Raising a lower bound with many small moment matrices: one F–F σ and one π bond of F₂²⁺ at 1.07 Å

F₂²⁺, with its nuclei 1.07 Å apart along z. We keep 4 electrons in 4 atom-centred combinations of RHF/cc-pVDZ orbitals, and freeze the other 12. They are 1 = sp(F1→F2), 2 = sp(F2→F1), 3 = p(F1), 4 = p(F2).

Let a_p and b_p remove an up and a down electron from orbital p, and E_pq = a_p†a_q + b_p†b_q. Then H = Σ h_pq E_pq + ½ Σ (pq|rs) (E_pq E_rs − δ_qr E_ps) is defined by these rounded integrals, with h_pq = h_qp and (pq|rs) = (qp|rs) = (rs|pq). Any others are set to zero. That can drop small repulsion integrals, apart from their mean field, which we add to h. With that and the rounding, this H is only a model of the active space. Energies are in millihartree.
h11 = −4426, h22 = −4426, h33 = −3882, h44 = −3882, h12 = −928, h34 = −204
(11|11) = 1211, (11|22) = 692, (11|33) = 952, (11|44) = 536, (22|22) = 1211, (22|33) = 536, (22|44) = 952, (33|33) = 987, (33|44) = 450, (44|44) = 987
(12|12) = 25, (13|13) = 83, (14|14) = 4, (23|23) = 4, (24|24) = 83, (34|34) = 4
(11|12) = 56, (11|34) = 11, (22|12) = 56, (22|34) = 11, (33|12) = 18, (33|34) = −2, (44|12) = 18, (44|34) = −2
(12|34) = 8, (13|14) = 10, (13|23) = 4, (13|24) = 19, (14|23) = 3, (14|24) = 4, (23|24) = 10

E₀ is the lowest energy of this finite-basis H for 4 electrons with total spin 0. ⟨H⟩ is linear in the moments γ_pq = ⟨E_pq⟩ and Γ(pq|rs) = ⟨E_pq E_rs⟩ − δ_qr γ_ps, the spin-free one- and two-electron reduced density matrices (RDMs). As H is real, we can take the state to be real, with γ_pq = γ_qp and Γ(pq|rs) = Γ(rs|pq) = Γ(qp|sr). Minimizing ⟨H⟩ over all values of the moments that meet a chosen set of necessary conditions is a semidefinite program, and gives a lower bound (the variational 2-RDM method, or bootstrap).

Our operators are the excitations E_pq, the triplet excitations M_pq = √6 b_p†a_q, the singlet pairs S_pq = b_q a_p + b_p a_q, the triplet pairs T_pq = √6 a_q a_p, the hole pairs S† and T†, and c_p = √2 a_p and c†. The square roots only clear fractions. Averaging a state over all directions of its spin leaves γ and Γ unchanged, so we always do so, for trial states too. Then γ and Γ determine the averages of our operators' products. Normal ordering gives
⟨E_pq†E_rs⟩ = δ_pr γ_qs + Γ(qp|rs)
⟨M_pq†M_rs⟩ = 3δ_pr γ_qs − Γ(qp|rs) − 2Γ(qs|rp)
⟨S_pq†S_rs⟩ = Γ(pr|qs) + Γ(ps|qr)
⟨T_pq†T_rs⟩ = Γ(pr|qs) − Γ(ps|qr)
For holes, add 2δ_pq w_rs + 2δ_rs w_pq − δ_ps w_rq − δ_rq w_ps to each Γ(pq|rs), where w = δ − γ.

The N-representability conditions that we impose are:
- Sum rules, two for the number of electrons and one for the total spin: R = Σ γ_pp − 4, R_pq = Σ_r Γ(pq|rr) − 3γ_pq and V_pq = Σ_r Γ(pr|rq) are zero.
- Box bounds: 0 ≤ γ_pp ≤ 2, 0 ≤ Γ(pp|qq) ≤ 4, and any other γ is within ±1 and Γ within ±2.
- ⟨A†A⟩ ≥ 0 for each single operator A above.
- The square O†O has ⟨O†O⟩ ≥ 0 for every real combination O of the operators in a chosen basis, so that their moment matrix ⟨A†B⟩ is positive semidefinite. It has a block for each type of operator, and the constant 1 counts as type E. Complete blocks give the P (S, T), Q (S†, T†) and G (E, M) conditions.

This H is small enough to diagonalize, so we do that first. To make a trial state, we take the main kets of the exact lowest state, and optimize and round their amplitudes. This trial state, which we don't normalize, gives an upper bound. In its kets, pq creates the singlet pair a_p†b_q† + a_q†b_p†, and pp creates a_p†b_p†.
ψ = 20|12 34⟩ + 17|11 34⟩ + 17|22 34⟩ + 13|11 44⟩ + 13|22 33⟩ + 11|12 33⟩ + 11|12 44⟩ + 7|11 33⟩ + 7|22 44⟩ + |13 24⟩
Its energy is U ≈ −14217.701, and its correlation energy, counted from the determinant of its most occupied natural orbitals, is 132. The orbitals hold 1.00, 1.00, 1.00 and 1.00 electrons. By the gap we mean U minus the lower bound, and by a gain or loss a rise or fall of the lower bound. We also solve with complete blocks beforehand, and use that bound and E₀ to judge our progress and decide when to stop.

We start with these operators in the basis:
Complete blocks: S
The bound is then −15102.

Small matrices are cheaper than large ones, so instead of enlarging that basis we now choose small sets of operators of one type, and require each set's own moment matrix to be positive semidefinite. Sets may overlap. A step can start a new set, extend one, or merge two, and its cost is the number of new entries below the diagonal. At each step we look for moves that would rule out the current minimizer, and shortlist them by cheap estimates that use ψ. We try each candidate by solving again, and keep the one that gains most for its cost. Those that we show or work through are picked afterwards: the best of each sort of move, and a random sample of the others. Choices are made before rounding, and ties or very near ties are broken arbitrarily. Gains, losses and computed bounds follow from the rounded gaps, so a very small gain or loss shows as zero. Moments, matrix entries, weights and other diagnostics are each rounded from unrounded values, so they can disagree in the last digits, or show as zero when small. Numbers are computed in floating point unless they are called proved. Proved bounds are rounded outwards, and the windows between them come from the printed numbers, as do percentages. By the minimizer we mean the optimal moments, taken near their analytic centre if they aren't unique.

Steps 1 to 4, showing only what we keep:
step | gap | choice | cost | gain
1 | 884 | start {S11†, S22†} | 1 | 136
2 | 748 | start {M14, M32} | 1 | 74
3 | 674 | start {M12, M43} | 1 | 21
4 | 653 | start {E14, E32} | 1 | 19

The dual solution is a certificate: it writes ⟨H⟩ as the bound plus nonnegative terms, such as weighted squares. A term's slack is its value in ψ, so the slacks add up to the gap and show where the bound, or ψ, falls short. In a tight certificate, an operator's square can therefore have a large weight only if the operator nearly annihilates ψ. A certificate's split into squares isn't unique, so squares that we quote in different places can come from different splits.

Step 5. The gap is 634. We try 21 candidates, and show 7.
Slack in each block or other part of the certificate, leaving out any that rounds to zero: box bounds 31, single operators 438, E 12, M 73, S 69, S† 11.
Terms with most slack, taking at most one from each block: the square of T24† with weight 88 has 125; the square of T13 with weight 88 has 125.
The off-diagonal moments that lower the minimizer's energy most, relative to ψ, are Γ(13|42) = −1.58 (−0.47 in ψ; coefficient 38 in ⟨H⟩, counting every term with this moment), γ12 = 1 (0.981 in ψ; coefficient −1856 in ⟨H⟩) and Γ(13|24) = −0.59 (0.00 in ψ; coefficient 38 in ⟨H⟩).
The minimizer has Γ(11|22) = 1.45 (0.56 in ψ), Γ(12|22) = 0.62 (0.49 in ψ; coefficient 112 in ⟨H⟩), γ22 = 1.15, Γ(12|21) = 0.14 and Γ(22|22) = 0.62. For O = M12 + 0.7 M22,
⟨O†O⟩ = [3γ22 − 2Γ(11|22) − Γ(12|21)] + 0.49[3γ22 − 3Γ(22|22)] − 4.2Γ(12|22) = 0.41 + 0.78 − 2.60 = −1.41, against 0.09 in ψ.
candidate | a violated O | ⟨O†O⟩ | in ψ | cost | gain
add M22 to {M12, M43} | M12 + 0.7 M22 | −1.4 | 0.09 | 2 | 9
start {E12, E34} | E12 − E34 | −1.3 | 1.3 | 1 | 15
start {E21, E43} | E21 − E43 | −1.3 | 1.3 | 1 | 15
start {E22, E33, E44} | E33 − 0.7 E44 − 0.6 E22 | −0.64 | 0.85 | 3 | 29
start {S14†, S24†} | S24† + 0.8 S14† | −0.69 | 0.013 | 1 | 8
start {T14, T23} | T14 − T23 | −2.9 | 0.24 | 1 | 16
start {c1†, c2†} | c1† + c2† | −0.28 | 0.038 | 1 | 15
We start {T14, T23}.

Step 6. The gap is 618. We try 22 candidates, and show 7.
The minimizer has Γ(22|44) = 0.10 (0.93 in ψ), Γ(22|33) = 1.40 (1.07 in ψ), Γ(33|44) = 0.98 (0.74 in ψ), γ22 = 1.16, γ33 = 0.91, γ44 = 0.84, Γ(22|22) = 0.63, Γ(33|33) = 0.22 and Γ(44|44) = 0.16. For O = E33 − 0.7 E44 − 0.6 E22,
⟨O†O⟩ = [γ33 + Γ(33|33)] + 0.49[γ44 + Γ(44|44)] + 0.36[γ22 + Γ(22|22)] − 1.4Γ(33|44) − 1.2Γ(22|33) + 0.84Γ(22|44) = 1.13 + 0.49 + 0.64 − 1.37 − 1.68 + 0.08 = −0.71, against 0.85 in ψ.
candidate | a violated O | ⟨O†O⟩ | in ψ | cost | gain
add M22 to {M12, M43} | M12 + 0.8 M22 | −1.4 | 0.04 | 2 | 3
add M44 to {M12, M43} | M43 − 0.5 M44 | −0.42 | 0.045 | 2 | 4
start {E21, E22} | E21 − 0.9 E22 | −0.23 | 0.075 | 1 | 3
start {E22, E33, E44} | E33 − 0.7 E44 − 0.6 E22 | −0.71 | 0.85 | 3 | 32
start {M11, M12} | M12 − 0.7 M11 | −0.50 | 0.088 | 1 | 5
start {M43, M44} | M43 − 0.5 M44 | −0.42 | 0.045 | 1 | 2
start {T13†, T23†} | T13† + 0.5 T23† | −1.0 | 0.35 | 1 | 0
We start {E22, E33, E44}.

Step 7. The gap is 586. We try 22 candidates, and show 6.
The minimizer has Γ(22|44) = 0.13 (0.93 in ψ), Γ(24|42) = 0.13 (−0.50 in ψ; coefficient 83 in ⟨H⟩), Γ(11|44) = 1.23, Γ(12|44) = 0.93, Γ(14|41) = −0.69 and Γ(14|42) = −0.56. For O = T24 − 0.5 T14,
⟨O†O⟩ = [Γ(22|44) − Γ(24|42)] + 0.25[Γ(11|44) − Γ(14|41)] − [Γ(12|44) − Γ(14|42)] = 0.00 + 0.48 − 1.49 = −1.01, against 0.35 in ψ.
candidate | a violated O | ⟨O†O⟩ | in ψ | cost | gain
add the constant to {E22, E33, E44} | E44 + 0.9 E22 − 1.6 | −0.69 | 0.58 | 3 | 237
start {E21, E22} | E21 − 0.8 E22 | −0.24 | 0.12 | 1 | 5
start {M11, M12} | M12 − 0.6 M11 | −0.76 | 0.16 | 1 | 22
start {M12, M22} | M12 + 0.7 M22 | −1.7 | 0.09 | 1 | 20
start {T14, T24} | T24 − 0.5 T14 | −1.0 | 0.35 | 1 | 0
start {c1†, c2†} | c1† + c2† | −0.41 | 0.038 | 1 | 38
We add the constant to {E22, E33, E44}.

Step 8. The gap is 349. We try 22 candidates, and show 8.
Terms with most slack: the square of E44 + 0.99 E22 − 2.13 + … with weight 317 has 181; the square of M14 − 0.86 M32 with weight 29 has 70.
Off the diagonal, the energy is lowered most by Γ(24|24) = −0.56 (0.00 in ψ; coefficient 83 in ⟨H⟩), γ12 = 1 (0.981 in ψ; coefficient −1856 in ⟨H⟩) and Γ(13|13) = −0.32 (0.00 in ψ; coefficient 83 in ⟨H⟩).
candidate | a violated O | ⟨O†O⟩ | in ψ | cost | gain
add M24 to {M14, M32} | M14 − M32 + 0.9 M24 | −3.5 | 1.4 | 2 | 8
add M42 to {M14, M32} | M14 − 0.9 M32 − 0.6 M42 | −1.9 | 1.7 | 2 | 11
add M22 to {M12, M43} | M12 + M22 | −1.5 | 0.06 | 2 | 3
add M34 to {M12, M43} | M34 + M43 | −0.89 | 0.12 | 2 | 6
start {E23, E42} | E23 + 0.5 E42 | −0.36 | 0.63 | 1 | 1
start {S22†, S33†, S34†} | S22† + 0.8 S33† + 0.8 S34† | −2.0 | 1.1 | 3 | 3
start {S22†, S34†, S44†} | S22† + 0.8 S44† + 0.7 S34† | −1.9 | 1.0 | 3 | 5
start {c1†, c2†} | c2† + 0.9 c1† | −0.14 | 0.044 | 1 | 12
We start {c1†, c2†}.

Step 9. The gap is 337. We try 24 candidates, and show 7.
candidate | a violated O | ⟨O†O⟩ | in ψ | cost | gain
add M24 to {M14, M32} | M14 − M32 + 0.9 M24 | −4.0 | 1.4 | 2 | 14
add M42 to {M14, M32} | M14 − M32 − 0.9 M42 | −3.9 | 1.7 | 2 | 15
start {M11, M12} | M12 − 0.9 M11 | −0.39 | 0.035 | 1 | 1
start {M12, M21, M34} | M21 + 0.8 M12 + 0.6 M34 | −1.4 | 0.41 | 3 | 6
start {M23, M41} | M23 − M41 | −0.54 | 2.7 | 1 | 5
start {M43, M44} | M43 − 0.8 M44 | −0.39 | 0.15 | 1 | 1
start {S12†, S22†, S44†} | S22† + S44† + 0.9 S12† | −3.1 | 0.53 | 3 | 12
We add M42 to {M14, M32}.

Step 10. The gap is 322. We try 18 candidates, and show 5.
The minimizer has Γ(12|22) = 0.75 (0.49 in ψ; coefficient 112 in ⟨H⟩), Γ(22|22) = 0.75 (0.44 in ψ), Γ(11|22) = 0.93 (0.56 in ψ), γ22 = 1.05 and Γ(12|21) = 0.61. For O = M12 + M22,
⟨O†O⟩ = [3γ22 − 2Γ(11|22) − Γ(12|21)] + [3γ22 − 3Γ(22|22)] − 6Γ(12|22) = 0.68 + 0.90 − 4.50 = −2.92, against 0.06 in ψ.
candidate | a violated O | ⟨O†O⟩ | in ψ | cost | gain
add M22 to {M12, M43} | M12 + M22 | −2.9 | 0.06 | 2 | 29
add T13 to {T14, T23} | T13 − 0.8 T14 | −4.5 | 0.38 | 2 | 29
start {E24, E31, E41} | E41 + 0.9 E31 + 0.5 E24 | −4.0 | 0.26 | 3 | 41
start {E31, E41} | E41 + 0.8 E31 | −2.7 | 0.14 | 1 | 38
start {S23†, S24†} | S23† + S24† | −1.8 | 0.15 | 1 | 7
We start {E31, E41}.

Step 11. The gap is 283.5. We try 20 candidates, and show 7.
Slack by part: E 184, M 44, S 36, S† 7, T 1, c† 12.
candidate | a violated O | ⟨O†O⟩ | in ψ | cost | gain
add M11 to {M12, M43} | M12 − 0.7 M11 + 0.7 M43 | −1.1 | 0.50 | 2 | 9.4
add M21 to {M12, M43} | M21 + 0.9 M12 | −1.4 | 0.12 | 2 | 10.5
add M22 to {M12, M43} | M12 + M22 | −1.7 | 0.06 | 2 | 16.7
start {M33, M34} | M34 − 0.6 M33 | −0.26 | 0.034 | 1 | 5.3
start {M33, M44} | M33 + M44 | −0.92 | 0.007 | 1 | 0.6
start {S14†, S24†} | S24† + 0.8 S14† | −0.75 | 0.013 | 1 | 2.0
start {T23, T24} | T24 − 0.7 T23 | −0.65 | 0.40 | 1 | 0.9
We add M22 to {M12, M43}.

Step 12. The gap is 266.8. We try 21 candidates, and show 5.
The minimizer has Γ(22|33) = 1.34 (1.07 in ψ) and Γ(34|43) = 0.37 (0.74 in ψ; coefficient 4 in ⟨H⟩). For A = E33, B = E34 and C = E22,
⟨A†A⟩ = γ33 + Γ(33|33) = 1.31
⟨A†B⟩ = γ34 + Γ(33|34) = 1.34, ⟨B†B⟩ = γ44 + Γ(34|43) = 1.33
⟨A†C⟩ = Γ(22|33) = 1.34, ⟨B†C⟩ = Γ(22|34) = 0.74, ⟨C†C⟩ = γ22 + Γ(22|22) = 1.56
So O = A − 0.6B − 0.5C has ⟨O†O⟩ = −0.33, against 0.15 in ψ.
candidate | a violated O | ⟨O†O⟩ | in ψ | cost | gain
add E34 to {1, E22, E33, E44} | E33 − 0.6 E34 − 0.5 E22 | −0.33 | 0.15 | 4 | 32.8
add E43 to {1, E22, E33, E44} | E43 − E44 + 0.8 E33 − 0.7 E22 | −0.72 | 0.35 | 4 | 22.4
start {E23, E24} | E23 − 0.8 E24 | −0.32 | 0.14 | 1 | 7.5
start {M14, M23} | M14 + M23 | −0.93 | 0.60 | 1 | 3.6
start {S22†, S33†, S34†} | S33† + 0.8 S34† + 0.7 S22† | −1.6 | 0.53 | 3 | 12.4
We add E34 to {1, E22, E33, E44}.

Step 13. The gap is 234.0. We try 22 candidates, and show 6.
Terms with most slack: the square of E44 + 0.95 E22 − 0.12 E33 − 1.94 + … with weight 311 has 153.
Off the diagonal, the energy is lowered most by Γ(13|42) = −0.94 (−0.47 in ψ; coefficient 38 in ⟨H⟩), Γ(13|13) = −0.21 (0.00 in ψ; coefficient 83 in ⟨H⟩), Γ(24|24) = −0.20 (0.00 in ψ; coefficient 83 in ⟨H⟩) and Γ(12|34) = −0.18 (0.72 in ψ; coefficient 16 in ⟨H⟩).
candidate | a violated O | ⟨O†O⟩ | in ψ | cost | gain
add E43 to {1, E22, E33, E34, E44} | E22 − 0.9 E33 − 0.8 E43 + 0.6 E44 | −0.73 | 0.44 | 5 | 76.9
add M23 to {M14, M32, M42} | M32 − 0.9 M23 + 0.7 M42 | −1.8 | 1.5 | 3 | 11.7
start {E24, E32, E42} | E32 + 0.7 E42 + 0.3 E24 | −0.76 | 0.19 | 3 | 27.2
start {E32, E42} | E32 + 0.7 E42 | −0.59 | 0.15 | 1 | 20.8
start {M23, M32, M42} | M32 − 0.9 M23 + 0.7 M42 | −1.8 | 1.5 | 3 | 7.2
start {T13, T23, T24} | T24 + 0.9 T13 − 0.9 T23 | −3.9 | 1.1 | 3 | 18.2
We start {E32, E42}.

Step 14. The gap is 213.2. We try 23 candidates, and show 9.
The minimizer has Γ(12|34) = −0.05 (0.72 in ψ; coefficient 16 in ⟨H⟩). For A = E22, B = E21 and C = E34,
⟨A†A⟩ = γ22 + Γ(22|22) = 1.49
⟨A†B⟩ = γ12 + Γ(12|22) = 1.46, ⟨B†B⟩ = γ11 + Γ(12|21) = 1.40
⟨A†C⟩ = Γ(22|34) = 0.94, ⟨B†C⟩ = Γ(12|34) = −0.05, ⟨C†C⟩ = γ44 + Γ(34|43) = 1.49
So O = A − 0.9B − 0.6C has ⟨O†O⟩ = −0.65, against 0.43 in ψ.
candidate | a violated O | ⟨O†O⟩ | in ψ | cost | gain
merge {E14, E32} and {E32, E42} | E32 + 0.7 E14 + 0.6 E42 | −0.45 | 0.41 | 1 | 1.5
add E43 to {1, E22, E33, E34, E44} | E22 − E33 − 0.8 E43 + 0.6 E44 | −0.65 | 0.44 | 5 | 56.1
add M21 to {M12, M22, M43} | M21 − 0.9 M22 | −0.11 | 0.035 | 3 | 6.9
start {E21, E22, E34} | E22 − 0.9 E21 − 0.6 E34 | −0.65 | 0.43 | 3 | 3.0
start {M13, M23} | M23 + 0.8 M13 | −0.52 | 0.056 | 1 | 0.0
start {S11†, S12†, S33†} | S11† + 0.9 S12† + 0.8 S33† | −1.8 | 0.35 | 3 | 20.8
start {S12†, S22†} | S22† + 0.9 S12† | −0.25 | 0.021 | 1 | 7.2
start {S12†, S22†, S33†} | S22† + 0.9 S12† + 0.9 S33† | −2.1 | 0.43 | 3 | 33.1
start {T13, T23, T24} | T13 − T23 + T24 | −3.1 | 1.1 | 3 | 1.1
We add E43 to {1, E22, E33, E34, E44}.

Step 15. The gap is 157.1. We try 19 candidates, and show 7.
Off the diagonal, the energy is lowered most by Γ(13|13) = −0.37 (0.00 in ψ; coefficient 83 in ⟨H⟩), Γ(24|24) = −0.21 (0.00 in ψ; coefficient 83 in ⟨H⟩) and Γ(13|42) = −0.92 (−0.47 in ψ; coefficient 38 in ⟨H⟩).
candidate | a violated O | ⟨O†O⟩ | in ψ | cost | gain
add E13 to {E32, E42} | E32 + 0.7 E13 + 0.6 E42 | −0.44 | 0.41 | 2 | 5.9
add E23 to {E32, E42} | E23 + E32 + 0.7 E42 | −0.88 | 0.65 | 2 | 10.1
start {E13, E24} | E13 + E24 | −0.47 | 0.068 | 1 | 4.7
start {E13, E24, E31} | E13 + 0.9 E24 + 0.6 E31 | −1.0 | 0.25 | 3 | 10.9
start {E31, E42} | E31 + E42 | −0.42 | 0.068 | 1 | 4.1
start {S11†, S12†, S33†} | S11† + S33† + 0.9 S12† | −1.9 | 0.53 | 3 | 15.9
start {S12†, S22†, S33†} | S22† + 0.9 S12† + 0.9 S33† | −2.2 | 0.43 | 3 | 35.6
We start {S12†, S22†, S33†}.

Step 16. The gap is 121.5. We try 19 candidates, and show 6.
Terms with most slack: the square of E44 + 0.81 E22 − 0.32 E33 − 1.56 + … with weight 313 has 62; the square of M32 − 0.96 M14 + 0.7 M42 with weight 16 has 26.
candidate | a violated O | ⟨O†O⟩ | in ψ | cost | gain
add M13 to {M14, M32, M42} | M14 − 0.7 M32 − 0.6 M13 − 0.5 M42 | −0.67 | 0.60 | 3 | 3.9
add M34 to {M12, M22, M43} | M12 + 0.8 M22 − 0.6 M34 | −0.64 | 0.37 | 3 | 8.3
add S44† to {S12†, S22†, S33†} | S22† + 0.9 S12† + 0.8 S44† | −0.94 | 0.35 | 3 | 9.6
start {E13, E24} | E13 + E24 | −0.39 | 0.068 | 1 | 3.8
start {T12, T34} | T12 + T34 | −1.7 | <0.01 | 1 | 1.0
start {T12†, T34†} | T12† + T34† | −1.7 | <0.01 | 1 | 1.0
We start {E13, E24}.

Steps 17 to 27, showing only what we keep:
step | gap | choice | cost | gain
17 | 117.7 | merge {E31, E41} and {E13, E24} | 4 | 14.3
18 | 103.4 | add S44† to {S12†, S22†, S33†} | 3 | 10.1
19 | 93.3 | start {T12, T34} | 1 | 2.1
20 | 91.2 | start {S11†, S12†, S34†} | 3 | 5.8
21 | 85.4 | start {S13†, S23†} | 1 | 2.0
22 | 83.4 | start {S14†, S24†} | 1 | 1.7
23 | 81.7 | add S33† to {S11†, S12†, S34†} | 3 | 1.9
24 | 79.8 | merge {E32, E42} and {E13, E24, E31, E41} | 8 | 8.4
25 | 71.4 | add E12 to {1, E22, E33, E34, E43, E44} | 6 | 36.1
26 | 35.3 | add E21 to {1, E12, E22, E33, E34, E43, E44} | 7 | 24.5
27 | 10.76 | merge {S12†, S22†, S33†, S44†} and {S11†, S12†, S33†, S34†} | 4 | 1.15

We stop here to keep the program small. We end with 12 sets and 71 entries, for which the bound is −14227.31 and the gap is 9.61:
set | loss if removed
E14, E32 | 0.00
E13, E24, E31, E32, E41, E42 | 3.37
1, E12, E21, E22, E33, E34, E43, E44 | 509
M14, M32, M42 | 0.00
M12, M22, M43 | 0.00
S11†, S22† | 0.00
S13†, S23† | 0.17
S14†, S24† | 0.17
S11†, S12†, S22†, S33†, S34†, S44† | 10.23
T14, T23 | 0.00
T12, T34 | 0.19
c1†, c2† | 0.00
Merging all the sets of each type would take 172 entries and leave a gap of 8.65.

Completing every block, which gives all of P, Q and G, would leave a gap of 5.17. Adding the T1 and T2 conditions as well, ⟨O†O + OO†⟩ ≥ 0 for every cubic O, would leave 1.270.

For a proof in whole numbers, we take the conditions that we chose, and leave out operators or split blocks wherever that loses little. We then search for whole numbers near their sum-of-squares certificate for 4⟨H⟩, by lattice reduction and simulated annealing, having found nothing good enough for 2⟨H⟩. Each Gram matrix Z below is given by its lower triangle. It is positive semidefinite, since in Gaussian elimination no pivot is negative, and a zero pivot has only zeros beside it, and so Σ Z_AB ⟨A†B⟩ ≥ 0.

E42: 385
E31: 115 383
E32: 40 −228 171
E41: −228 32 −92 164
E24: 14 −2 6 −10 1
Pivots: 385, 349, 1.7, 0.04, 0.30

1: 14468
E22: −7177 3586
E44: −5213 2588 2203
E33: −2119 1023 428 688
E21: 2923 −1459 −1004 −472 603
E12: −2868 1431 988 456 −588 579
E34: −319 164 310 −161 −36 38 126
E43: 305 −156 −300 157 33 −36 −122 119
Pivots: 14468, 26, 325, 4.6, 0.30, 0.04, 0.06, 0

S12: 744
S22: −446 290
S11: −442 243 284
S44: −25 35 −2 104
S34: 6 −4 −6 −93 102
S33: −32 0 40 62 −87 93
Pivots: 744, 23, 0.11, 25, 1.9, 0.23

S24: 404
S13: 104 394
S23: −33 −372 363
S14: −366 −25 −39 345
Pivots: 404, 367, 0.48, 0.08

S13†: 156
S23†: 126 102
Pivots: 156, 0.23

S24†: 150
S14†: 120 96
Pivots: 150, 0

S12†: 253
S22†: 160 116
S11†: 142 76 93
S44†: 38 41 6 58
S33†: 40 4 43 3 55
S34†: 39 21 26 33 34 38
Pivots: 253, 15, 0.44, 32, 3.8, 0.05

T34: 1233
T12: 33 6
Pivots: 1233, 5.1

Sum rules: −9892 R + 2695 R11 + 668 R12 − 930 R22 + 563 R33 + 138 R34 − 992 R44 − 1027 V11 + 980 V12 − 1046 V22 + 426 V33 + 66 V34 + 438 V44
Subtract the averages of all these from 4⟨H⟩. For example, these coefficients of 4⟨H⟩ split as follows:
γ12: −7424 = −3720 (E) − 1700 (S†) − 2004 (sum rules)
γ34: −1632 = −950 (E) − 268 (S†) − 414 (sum rules)
Γ(11|12): 448 = −1768 (S) + 568 (S†) + 1648 (sum rules)
Γ(12|22): 448 = −56 (E) − 1784 (S) + 640 (S†) + 1648 (sum rules)
Γ(12|33): 144 = −32 (E) − 744 (S) + 252 (S†) + 668 (sum rules)
Γ(12|44): 144 = −32 (E) − 732 (S) + 240 (S†) + 668 (sum rules)
Γ(13|31): 332 = 383 (E) + 394 (S) + 156 (S†) − 601 (sum rules)
Γ(24|42): 332 = 386 (E) + 404 (S) + 150 (S†) − 608 (sum rules)
The remainder is −56914 + Γ(33|33) + Γ(44|44), which by the box bounds is at least −56914.
So E₀ ≥ −56914/4. The computed bound was −14227.31, so this shorter proof gives up 1.19.

With the trial state, we have proved −14228.50 ≤ E₀ ≤ −14217.70, a window of 10.80, or 8.2% of ψ's correlation energy. Our earlier diagonalization gave E₀ ≈ −14218.95, so the lower bound is off by 9.55 and the upper by 1.25.